Density-matrix conditions for a seven-site cluster with 10 bonds in the Hubbard model

The seven sites have one orbital each, and the 10 bonds are 1–2–3–4–5–6, 1–6, 2–6, 3–5, 3–7 and 5–7. The Hamiltonian is H = −t Σ hᵢⱼ + U Σ nᵢ↑nᵢ↓, where hᵢⱼ = Σσ (c†ᵢσ cⱼσ + h.c.) hops along a bond. Here t = 1 and U = 6, so energies are in units of t.

We bound E₀, the lowest energy of this finite lattice model with seven electrons and any spin, by minimizing ⟨H⟩ under conditions that every two-electron density matrix obeys. The dual solutions are verified in interval arithmetic.

Bounds are rounded outwards (lower ones down, upper ones up, after a tiny safety margin that can shift even round values). Gaps, gains and their percentages come from the printed numbers.

The one-electron levels are −3.040, −1.649, 0 (twice), 0.884, 1.805 and 2, so seven free electrons leave an open shell, with three in the two orbitals at 0. The best determinant found gives E₀ ≤ −2.576 and a Lanczos vector of spin 1/2 over 1225 determinants gives E₀ ≤ −3.250, a correlation energy of 0.674.

Averaged over spin rotations and the four permutations of the sites that preserve H, the one- and two-electron density matrices have 245 distinct entries, which fix ⟨H⟩ and are tied by ⟨Σnᵢ⟩ = 7 and ⟨c†c(Σnᵢ − 7)⟩ = 0. Condition D asks for ⟨A†A⟩ ≥ 0 for every combination A of products cc, which gives blocks of 28 singlet and 21 triplet pairs. Alone, it lets all 21 electron pairs take the ground state of two electrons with the one-body terms divided by 6. That energy is at least −0.8676 for a singlet and −0.7816 for a triplet, so E₀ ≥ 21×(−0.8676) = −18.2196. This puts 5.90 electrons in one orbital.

Q does the same for c†c†, and G for c†c less a constant, with 49 charge and 49 spin operators. T1 and T2 ask for ⟨A†A + AA†⟩ ≥ 0 with A made of ccc or of c†cc, in which three-electron terms cancel; T2 has 343 spin-½ and 147 spin-3/2 operators. Symmetry splits the blocks further.

conditions | largest block | seconds | E₀ ≥ | gap/correlation energy
DQ | 14 | 0.09 | −5.227 | 293%
DG | 21 | 0.2 | −4.036 | 117%
DQG | 21 | 0.2 | −3.894 | 96%
DQG + T1 | 40 | 0.4 | −3.558 | 46%
DQG + T2 terms within a bond | 28 | 0.2 | −3.858 | 90%
DQG + T2 terms on any two sites | 55 | 0.3 | −3.665 | 62%
DQG + T1 + T2 | 124 | 2.0 | −3.437 | 28%
DQG at Sᶻ = ½, without the spin average | 41 | 0.9 | −3.794 | 81%

The optima found violate the missing conditions by these lowest eigenvalues, for A with a unit vector of coefficients over distinct products of spin orbitals.

optimum | Q (singlet, triplet) | G (charge, spin) | T1 (spin ½, 3/2) | T2 (spin ½, 3/2)
D | −2.3, −2.3 | −4.7, −15 | −2.4, −2.4 | −15, −15
DQ | imposed | −0.48, −0.49 | −0.20, −0.12 | −0.61, −0.55
DG | −0.069, −0.0099 | imposed | −0.15, −0.049 | −0.18, −0.084
DQG | imposed | imposed | −0.11, −0.046 | −0.11, −0.087
DQG + T1 | imposed | imposed | imposed | −0.046, −0.041

A most violated T2 operator at the DQG optimum has 1%, 52% and 47% of its weight on one, two and three sites. Of the 0.457 that T1 and T2 gain together, T1 alone brings 74% and T2 within bonds 8%. Taking one block out of DQG lowers its unrounded bound by 0.357 for G's spin block, 0.142 for D's singlets, 0.137 for Q's singlets, 0.088 for G's charge block and 0.001 for D's triplets, and by under 0.001 for Q's triplets. Some of the uncertified optimal moments compare with the symmetry-averaged trial state's as follows.

moment | DQ | DQG | all five | trial state
⟨n₁⟩ | 0.978 | 0.991 | 0.978 | 0.966
⟨n₂⟩ | 1.005 | 1.003 | 1.013 | 1.018
⟨n₃⟩ | 1.006 | 1.000 | 1.015 | 1.021
⟨n₄⟩ | 1.000 | 1.002 | 0.983 | 0.978
⟨n₁↑n₁↓⟩ | 0.036 | 0.051 | 0.050 | 0.049
⟨n₂↑n₂↓⟩ | 0.051 | 0.066 | 0.075 | 0.074
⟨n₃↑n₃↓⟩ | 0.058 | 0.071 | 0.086 | 0.088
⟨n₄↑n₄↓⟩ | 0.038 | 0.047 | 0.041 | 0.039
⟨h₁₂⟩ | 0.970 | 0.742 | 0.763 | 0.816
⟨h₂₃⟩ | 0.856 | 0.736 | 0.802 | 0.797
⟨h₂₆⟩ | 0.317 | 0.506 | 0.270 | 0.087
⟨h₃₄⟩ | 0.728 | 0.638 | 0.643 | 0.638
⟨h₃₅⟩ | 0.314 | 0.406 | 0.194 | 0.096
⟨S₁·S₂⟩ | −0.680 | −0.314 | −0.314 | −0.369
⟨S₂·S₃⟩ | −0.496 | −0.251 | −0.347 | −0.372
⟨S₂·S₆⟩ | −0.081 | −0.091 | 0.001 | 0.122
⟨S₃·S₄⟩ | −0.438 | −0.235 | −0.265 | −0.279
natural occupation 3 | 1.470 | 1.235 | 1.409 | 1.492
natural occupation 4 | 1.130 | 1.077 | 1.007 | 1.000
natural occupation 5 | 0.370 | 0.646 | 0.547 | 0.456

As U varies, the first three rungs give these lower bounds.

U | best determinant | trial spin | E₀ ≤ | DQ | DG | DQG | last gap/correlation energy
−4 | −17.151 | 1/2 | −18.012 | −84.001 | −19.255 | −19.162 | 134%
1 | −7.723 | 1/2 | −7.813 | −8.074 | −7.914 | −7.857 | 49%
2 | −6.107 | 1/2 | −6.466 | −7.187 | −6.740 | −6.627 | 45%
4 | −3.698 | 1/2 | −4.453 | −6.005 | −5.084 | −4.934 | 64%
8 | −1.962 | 1/2 | −2.537 | −4.656 | −3.322 | −3.191 | 114%
16 | −0.995 | 1/2 | −1.335 | −3.301 | −1.893 | −1.819 | 142%